A particle in a convex hexagon

The vertices are A(0, 0), B(8, 0), C(9, 3), D(6, 4), E(5, 4) and F(0, 2). Bound the lowest eigenvalue λ of the continuum −∇² with hard walls.

Bounds are rounded outwards (lower ones down, upper ones up), and mean energies are rounded up. Gaps and errors come from the printed bounds.

Each side has a linear function d that vanishes on it, and a point's distance from it is d/|∇d|.

side | function | length | value at (5, 2) | length/distance
AB | d₁ = y | 8 | 2 | 4
BC | d₂ = y + 24 − 3x | √10 | 11 | 10/11
CD | d₃ = 18 − x − 3y | √10 | 7 | 10/7
DE | d₄ = 4 − y | 1 | 2 | 1/2
EF | d₅ = 2x + 10 − 5y | √29 | 10 | 29/10
FA | d₆ = x | 2 | 5 | 2/5

The area is S = 28, the perimeter P = 22.710, and the last column adds up to Q = 10.138. As d₁ + d₄ = 4, the inradius is R ≤ 4/(1 + 1) ≤ 2.000. With j = 2.4048255… the first zero of J₀, the classical inequalities for convex regions give:

name | inequality | bound
Hersch | λ ≥ (π/2R)² | 0.6168
Makai | λ ≥ (πP/4S)² | 0.4057
Faber–Krahn | λ ≥ πj²/S | 0.6488
Pólya–Szegő | λ ≤ j²Q/2S | 1.047
Pólya | λ ≤ (πP/2S)² | 1.624

Next, |∇ψ|² = (∂yψ)² + (∂xψ)². The longest chords in these directions are 4×(0, 1) (between E and (5, 0)) and (26/3)×(1, 0) (between F and (26/3, 2)). On a chord t×v, the squared derivative along v costs at least π²/t², so λ ≥ π²(1/16 + 9/676) ≥ 0.7482.

Barta's bound is the infimum of −∇²φ/φ for a positive φ. With φ = d₁^0.9 d₂^0.5 d₃^0.5 d₄^0.2 d₅^0.6 d₆^0.8 that ratio is

0.09/d₁² + 2.5/d₂² + 2.5/d₃² + 0.16/d₄² + 6.96/d₅² + 0.16/d₆² − 0.9/(d₁d₂) + 2.7/(d₁d₃) + 0.36/(d₁d₄) + 5.4/(d₁d₅) + 0.2/(d₂d₄) + 6.6/(d₂d₅) + 2.4/(d₂d₆) − 0.6/(d₃d₄) − 7.8/(d₃d₅) + 0.8/(d₃d₆) − 1.2/(d₄d₅) − 1.92/(d₅d₆).

Exact Bernstein coefficients on 36 triangles show it to be at least 0.597. At (5.1, 2.3), where d = (2.3, 11, 6, 1.7, 8.7, 5.1), it is 0.5985. This bound is below Faber–Krahn's.

Crouzeix–Raviart elements prove λ₂ ≥ 1.51, so Temple's bound is mean − variance/(1.51 − mean). The trial states are d₁d₂d₃d₄d₅d₆ times a polynomial. The mean energy and variance below belong to the polynomial that is best for Temple, and Rayleigh's upper bound has its own.

degree | terms | mean | variance | Temple | Rayleigh | gap/Rayleigh | time
0 | 1 | 1.392 | 1.95 | no bound | 1.392 | – | 6 ms
1 | 3 | 1.076 | 0.408 | 0.135 | 1.048 | 87% | 6 ms
2 | 6 | 1.0289 | 0.3485 | 0.3045 | 0.9825 | 69% | 10 ms
4 | 15 | 1.0653 | 0.2554 | 0.4909 | 0.9367 | 48% | 10 ms
6 | 28 | 1.1353 | 0.1925 | 0.6215 | 0.9231 | 33% | 30 ms
8 | 45 | 1.1917 | 0.1551 | 0.7044 | 0.9181 | 23% | 60 ms

Lehmann–Goerisch with 641 quintic finite-element functions gives 0.9141243 ≤ λ ≤ 0.9141247. Measured from the latter, Temple's error at degree 8 is about 53 times Rayleigh's. At D, with 161.6°, ψ grows as r^1.11, but these polynomials as r².